Three strictly correlated electrons in a dot of 13 squares

In the continuous plane, the density ρ is constant on unit squares, listed with their lowest corners: A (2,0) 0.35, B (3,0) 0.15, C (0,1) 0.25, D (1,1) 0.1, E (2,1) 0.3, F (3,1) 0.25, G (4,1) 0.2, H (0,2) 0.35, J (1,2) 0.25, K (2,2) 0.1, L (3,2) 0.3, M (4,2) 0.3, P (2,3) 0.1. Pairs at distance d repel with w = 1/d. V is the least mean repulsion of any plan, a joint distribution of the 3 positions with density ρ.

Bounds on V are rounded outwards (lower ones down, upper ones up). Gaps come from the printed numbers.

With ∫rρ = (7.65, 5.5) and ∫r²ρ = 37.40, the mean d² of a pair is at most (37.40 − 88.77/3) = 7.81, which would need a fixed centre of mass. As w is falling and convex in d², V ≥ 1.073.

A plan on cell centres becomes a continuous one, with the same distances, when all particles slide together across their cells. This one gives V ≤ 1.257:
probability | cells | d² | repulsion, rounded
0.05 | AFJ | 2, 5, 5 | 0.707 + 0.447 + 0.447 = 1.601
0.05 | AGK | 5, 4, 5 | 0.447 + 0.500 + 0.447 = 1.394
0.05 | AHL | 8, 5, 9 | 0.354 + 0.447 + 0.333 = 1.134
0.1 | AJL | 5, 5, 4 | 0.447 + 0.447 + 0.500 = 1.394
0.1 | AJM | 5, 8, 9 | 0.447 + 0.354 + 0.333 = 1.134
0.15 | BCL | 10, 4, 10 | 0.316 + 0.500 + 0.316 = 1.132
0.05 | CFK | 9, 5, 2 | 0.333 + 0.447 + 0.707 = 1.487
0.05 | CFP | 9, 8, 5 | 0.333 + 0.354 + 0.447 = 1.134
0.05 | DFM | 4, 10, 2 | 0.500 + 0.316 + 0.707 = 1.523
0.05 | DFP | 4, 5, 5 | 0.500 + 0.447 + 0.447 = 1.394
0.15 | EGH | 4, 5, 17 | 0.500 + 0.447 + 0.243 = 1.190
0.15 | EHM | 5, 5, 16 | 0.447 + 0.447 + 0.250 = 1.144

For a lower bound, take any plan and round each coordinate up or down at random, independently and without bias, to a mesh of spacing h. That adds a variance of h²/6 on average, so if w″ ≤ κ the repulsion rises by at most κh²/6 for each pair and axis, or κh² in all. Lowering 1/d to (3c² − d²)/(2c³) for d < c makes κ = 2/c³. Whatever the plan, each cell's weight goes equally to its corners, giving node occupations m. So for any potential u on the nodes, the rounded plan costs at least the mesh bound, Σmu + min(repulsion − Σu), minimized over all their configurations. For h = 1 and c = 2.6, with an optimal u rounded:
y = 0, x = 2, 3, 4: m = 0.0875, 0.125, 0.0375; u = 0.117, 0.122, 0.062
y = 1, x = 0, 1, 2, 3, 4, 5: m = 0.0625, 0.0875, 0.1875, 0.2625, 0.15, 0.05; u = 0.022, 0.184, 0.317, 0.321, 0.219, 0.028
y = 2, x = 0, 1, 2, 3, 4, 5: m = 0.15, 0.2375, 0.1875, 0.2375, 0.2625, 0.125; u = 0.056, 0.248, 0.364, 0.367, 0.255, 0.062
y = 3, x = 0, 1, 2, 3, 4, 5: m = 0.0875, 0.15, 0.1125, 0.125, 0.15, 0.075; u = 0, 0.16, 0.262, 0.264, 0.162, 0.007
y = 4, x = 2, 3: m = 0.025, 0.025; u = 0.07, 0.065
Rounded down, Σmu is 0.6353 and the minimum is 0.4533, with particles at (0, 1), (3, 2) and (3, 2).

Finer meshes, with upper bounds from sliding plans across cells of side h (the best of which stands for V in gap/V), give
h | nodes | c | mesh bound | κh², rounded up | V ≥ | V ≤ | gap/V | time
1 | 23 | 2.6 | 1.088 | 0.114 | 0.974 | 1.257 | 24% | 0.03 s
1/2 | 71 | 2.3 | 1.146 | 0.042 | 1.104 | 1.203 | 8.3% | 0.07 s
1/3 | 145 | 2.2 | 1.160 | 0.021 | 1.139 | 1.194 | 4.6% | 0.4 s
1/4 | 245 | 2.1 | 1.169 | 0.014 | 1.155 | 1.191 | 3.0% | 2 s
1/6 | 523 | 2.1 | 1.1713 | 0.0060 | 1.1653 | 1.1885 | 2.0% | 18 s

Averages over the finest plan (uncertified):
one electron in | the others' centre | nearest neighbour
A, around (2.5, 0.5) | (2.6, 2.4) | 2.1
B, around (3.5, 0.5) | (2.2, 2.2) | 2.2
C, around (0.5, 1.5) | (3.5, 1.8) | 2.5
D, around (1.5, 1.5) | (3.3, 2.2) | 2.2
E, around (2.5, 1.5) | (2.5, 2.2) | 2.1
F, around (3.5, 1.5) | (2.0, 2.1) | 2.1
G, around (4.5, 1.5) | (1.6, 1.9) | 2.2
H, around (0.5, 2.5) | (3.3, 1.6) | 2.5
J, around (1.5, 2.5) | (3.4, 1.4) | 2.2
K, around (2.5, 2.5) | (2.5, 1.2) | 2.0
L, around (3.5, 2.5) | (1.9, 1.4) | 2.1
M, around (4.5, 2.5) | (1.9, 1.7) | 2.3
P, around (2.5, 3.5) | (2.6, 1.3) | 2.3